Bazley's projection for a perturbed oscillator in three dimensions

(a) A particle in three dimensions has H = −∇² + V with V = V₀ + P, V₀ = 4r² and P = 1/(r² + 4) (ħ²/2m = 1). E₀ is its lowest energy with angular momentum ℓ = 3. Bound E₀ from below using only matrix elements of 1/P.
(b) As in (a), with P = 2/(r² + 4).
(c) As in (a), with P = 12/(r² + 4).

Bounds are rounded outwards (lower ones down, upper ones up). Gaps and percentages come from the rounded numbers as printed.

(a) Writing ψ = r³Yf(r), with Y a spherical harmonic, makes f a radial function in 9 dimensions, with ∇²f = f″ + 8f′/r and weight r⁸.

With V₀ alone the levels are eₙ = 2(4n + 9), so E₀ ≥ 18. As P > 0, Cauchy–Schwarz gives P ≥ Σ|φᵢ⟩(M⁻¹)ᵢⱼ⟨φⱼ| over the first few eigenfunctions, with Mᵢⱼ = (φᵢ, φⱼ/P). This leaves all other levels unmoved. Here 1/P = r² + 4. In units of ‖φ₀‖², integrals are averages over e^(−2r²), with ⟨rⁿ⁺²⟩/⟨rⁿ⟩ = (n + 9)/4.

Start with φ₀ = e^(−r²):
  M₀₀ = ⟨4 + r²⟩ = 4 + 9/4 = 25/4
The lowest level moves to 18 + 4/25 = 454/25, which is under e₁ = 26 and so bounds E₀.

Add φ₁ = (1 − 4r²/9)e^(−r²), of energy 26 and squared norm 2/9:
  M₀₁ = ⟨4 − 7r²/9 − 4r⁴/9⟩ = 4 − 7/4 − 11/4 = −1/2
  M₁₁ = ⟨4 − 23r²/9 − 8r⁴/81 + 16r⁶/81⟩ = 4 − 23/4 − 11/18 + 143/36 = 29/18
On this span the operator is diag(e) + M⁻¹diag(‖φ‖²) = [[12842/707, 8/707], [36/707, 18482/707]]. Its characteristic equation 707E² − 31324E + 335708 = 0 has no root below 18.164, which is under e₂ = 34 and so bounds E₀.

Upper bound. Take f = (4 + r²)φ with φ = e^(−23r²/20), where the prefactor cancels the denominator of P. Averaging over the normalized φ², ⟨rⁿ⁺²⟩/⟨rⁿ⟩ = 5(n + 9)/23, so ⟨r²⟩ = 45/23, ⟨r⁴⟩ = 2475/529 and ⟨r⁶⟩ = 160875/12167. Then
  norm = ⟨r⁴ + 8r² + 16⟩ = 2475/529 + 360/23 + 16 = 19219/529
  kinetic = ⟨529r⁶/100 + 828r⁴/25 + 1296r²/25⟩ = 6435/92 + 3564/23 + 11664/115 = 150111/460
  potential = ⟨4r⁶ + 32r⁴ + 65r² + 4⟩ = 643500/12167 + 79200/529 + 2925/23 + 4 = 4061093/12167
and E₀ ≤ (150111/460 + 4061093/12167)/(19219/529) < 18.1694.

So 18.1640 ≤ E₀ ≤ 18.1694, a gap of 3.3% of the shift that P causes (0.164). Numerically (uncertified) E₀ ≈ 18.16421. On the same scale the lower bounds 18.0000, 18.1600 and 18.1640 miss it by 100%, 2.6% and 0.13%, and the upper by 3.2%.

(b) With V₀ alone the levels are eₙ = 2(4n + 9), so E₀ ≥ 18. Here 1/P = r²/2 + 2.

Start with φ₀ = e^(−r²):
  M₀₀ = ⟨2 + r²/2⟩ = 2 + 9/8 = 25/8
The lowest level moves to 18 + 8/25 = 458/25, which is under e₁ = 26 and so bounds E₀.

Add φ₁ = (1 − 4r²/9)e^(−r²), of energy 26 and squared norm 2/9:
  M₀₁ = ⟨2 − 7r²/18 − 2r⁴/9⟩ = 2 − 7/8 − 11/8 = −1/4
  M₁₁ = ⟨2 − 23r²/18 − 4r⁴/81 + 8r⁶/81⟩ = 2 − 23/8 − 11/36 + 143/72 = 29/36
On this span the operator is diag(e) + M⁻¹diag(‖φ‖²) = [[12958/707, 16/707], [72/707, 18582/707]]. Its characteristic equation 707E² − 31540E + 340572 = 0 has no root below 18.32785, which is under e₂ = 34 and so bounds E₀.

Upper bound. Take f = (4 + r²)φ with φ = e^(−7r²/6), where the prefactor cancels the denominator of P. Averaging over the normalized φ², ⟨rⁿ⁺²⟩/⟨rⁿ⟩ = 3(n + 9)/14, so ⟨r²⟩ = 27/14, ⟨r⁴⟩ = 891/196 and ⟨r⁶⟩ = 34749/2744. Then
  norm = ⟨r⁴ + 8r² + 16⟩ = 891/196 + 108/7 + 16 = 7051/196
  kinetic = ⟨49r⁶/9 + 308r⁴/9 + 484r²/9⟩ = 3861/56 + 1089/7 + 726/7 = 18381/56
  potential = ⟨4r⁶ + 32r⁴ + 66r² + 8⟩ = 34749/686 + 7128/49 + 891/7 + 8 = 227347/686
and E₀ ≤ (18381/56 + 227347/686)/(7051/196) < 18.33638.

So 18.32785 ≤ E₀ ≤ 18.33638, a gap of 2.6% of the shift that P causes (0.328). Numerically (uncertified) E₀ ≈ 18.328254. On the same scale the lower bounds 18.00000, 18.32000 and 18.32785 miss it by 100%, 2.5% and 0.12%, and the upper by 2.5%.

(c) With V₀ alone the levels are eₙ = 2(4n + 9), so E₀ ≥ 18. Here 1/P = r²/12 + 1/3.

Start with φ₀ = e^(−r²):
  M₀₀ = ⟨1/3 + r²/12⟩ = 1/3 + 3/16 = 25/48
The lowest level moves to 18 + 48/25 = 498/25, which is under e₁ = 26 and so bounds E₀.

Add φ₁ = (1 − 4r²/9)e^(−r²), of energy 26 and squared norm 2/9:
  M₀₁ = ⟨1/3 − 7r²/108 − r⁴/27⟩ = 1/3 − 7/48 − 11/48 = −1/24
  M₁₁ = ⟨1/3 − 23r²/108 − 2r⁴/243 + 4r⁶/243⟩ = 1/3 − 23/48 − 11/216 + 143/432 = 29/216
On this span the operator is diag(e) + M⁻¹diag(‖φ‖²) = [[14118/707, 96/707], [432/707, 19582/707]]. Its characteristic equation 707E² − 33700E + 390972 = 0 has no root below 19.9581, which is under e₂ = 34 and so bounds E₀.

Upper bound. Take f = (4 + r²)φ with φ = e^(−9r²/8), where the prefactor cancels the denominator of P. Averaging over the normalized φ², ⟨rⁿ⁺²⟩/⟨rⁿ⟩ = 2(n + 9)/9, so ⟨r²⟩ = 2, ⟨r⁴⟩ = 44/9 and ⟨r⁶⟩ = 1144/81. Then
  norm = ⟨r⁴ + 8r² + 16⟩ = 44/9 + 16 + 16 = 332/9
  kinetic = ⟨81r⁶/16 + 63r⁴/2 + 49r²⟩ = 143/2 + 154 + 98 = 647/2
  potential = ⟨4r⁶ + 32r⁴ + 76r² + 48⟩ = 4576/81 + 1408/9 + 152 + 48 = 33448/81
and E₀ ≤ (647/2 + 33448/81)/(332/9) = 119303/5976 < 19.9637.

So 19.9581 ≤ E₀ ≤ 19.9637, a gap of 0.29% of the shift that P causes (1.96). Numerically (uncertified) E₀ ≈ 19.95956. On the same scale the lower bounds 18.0000, 19.9200 and 19.9581 miss it by 100%, 2.0% and 0.074%, and the upper by 0.21%.